The least kinetic energy at given moments

(a) A state of a particle on the line has ⟨y⟩ = 206/37, ⟨y²⟩ = 1386/37, ⟨y³⟩ = 10824/37 and ⟨y⁴⟩ = 95880/37, where y = e^(−x). Bound the least possible value T of ‖∇ψ‖² for such a state, with ‖ψ‖ = 1.
(b) As in (a), with ⟨y⟩ = 556/105, ⟨y²⟩ = 240/7, ⟨y³⟩ = 9096/35 and ⟨y⁴⟩ = 2248.

Bounds are rounded outwards (lower ones down, upper ones up). Gaps and percentages come from the rounded numbers as printed.

(a) Every real W(x) gives T ≥ ⟨W′ − W²⟩. For W = ΣaᵢWᵢ that is a·b − a·Ma, with bᵢ = ⟨Wᵢ′⟩ and Mᵢⱼ = ⟨WᵢWⱼ⟩, and it is largest at Ma = b/2.

Take W₁ = 1:
  b₁ = 0
  M₁₁ = 1
That gains nothing.

Add W₂ = y:
  b₂ = ⟨−y⟩ = −206/37
  M₁₂ = ⟨y⟩ = 206/37
  M₂₂ = ⟨y²⟩ = 1386/37
The best field is W = 10609/4423 − 3811y/8846, so T ≥ (−(3811/8846)·(−206/37))/2 = 10609/8846 > 1.1992.

Add W₃ = y²:
  b₃ = ⟨−2y²⟩ = −2772/37
  M₁₃ = ⟨y²⟩ = 1386/37
  M₂₃ = ⟨y³⟩ = 10824/37
  M₃₃ = ⟨y⁴⟩ = 95880/37
The best field is W = −3487y²/263519 − 136415y/527038 + 510371/263519, so T ≥ (−(136415/527038)·(−206/37) − (3487/263519)·(−2772/37))/2 > 1.2162.

The given moments are those of ψ = (1 + y²/2)φ with φ = y e^(−y/2), as follows from ⟨yⁿ⁺¹⟩/⟨yⁿ⟩ = n + 2 under φ². In those averages
  norm = ⟨y⁴/4 + y² + 1⟩ = 30 + 6 + 1 = 37
  kinetic = ⟨y⁶/16 − 3y⁵/4 + 5y⁴/2 − 2y³ + 13y²/4 − y + 1⟩ = 315 − 540 + 300 − 48 + 39/2 − 2 + 1 = 91/2
so T ≤ (91/2)/37 = 91/74 < 1.2298.

So 1.2162 ≤ T ≤ 1.2298, a gap of 1.1% of the upper bound. The successive lower bounds 1.1992 and 1.2162 reach 97.5% and 98.9% of it.

(b) Take W₁ = 1:
  b₁ = 0
  M₁₁ = 1
That gains nothing.

Add W₂ = y:
  b₂ = ⟨−y⟩ = −556/105
  M₁₂ = ⟨y⟩ = 556/105
  M₂₂ = ⟨y²⟩ = 240/7
The best field is W = 19321/8608 − 14595y/34432, so T ≥ (−(14595/34432)·(−556/105))/2 = 19321/17216 > 1.1222.

Add W₃ = y²:
  b₃ = ⟨−2y²⟩ = −480/7
  M₁₃ = ⟨y²⟩ = 240/7
  M₂₃ = ⟨y³⟩ = 9096/35
  M₃₃ = ⟨y⁴⟩ = 2248
The best field is W = −32577y²/2713796 − 741765y/2713796 + 1261187/678449, so T ≥ (−(741765/2713796)·(−556/105) − (32577/2713796)·(−480/7))/2 > 1.1352.

The given moments are those of ψ = (1 + y/2 + y²/2)φ with φ = y e^(−y/2), as follows from ⟨yⁿ⁺¹⟩/⟨yⁿ⟩ = n + 2 under φ². In those averages
  norm = ⟨y⁴/4 + y³/2 + 5y²/4 + y + 1⟩ = 30 + 12 + 15/2 + 2 + 1 = 105/2
  kinetic = ⟨y⁶/16 − 5y⁵/8 + 21y⁴/16 + 3y³/4 + 11y²/4 + y + 1⟩ = 315 − 450 + 315/2 + 18 + 33/2 + 2 + 1 = 60
so T ≤ 60/(105/2) = 8/7 < 1.1429.

So 1.1352 ≤ T ≤ 1.1429, a gap of 0.67% of the upper bound. The successive lower bounds 1.1222 and 1.1352 reach 98.2% and 99.33% of it.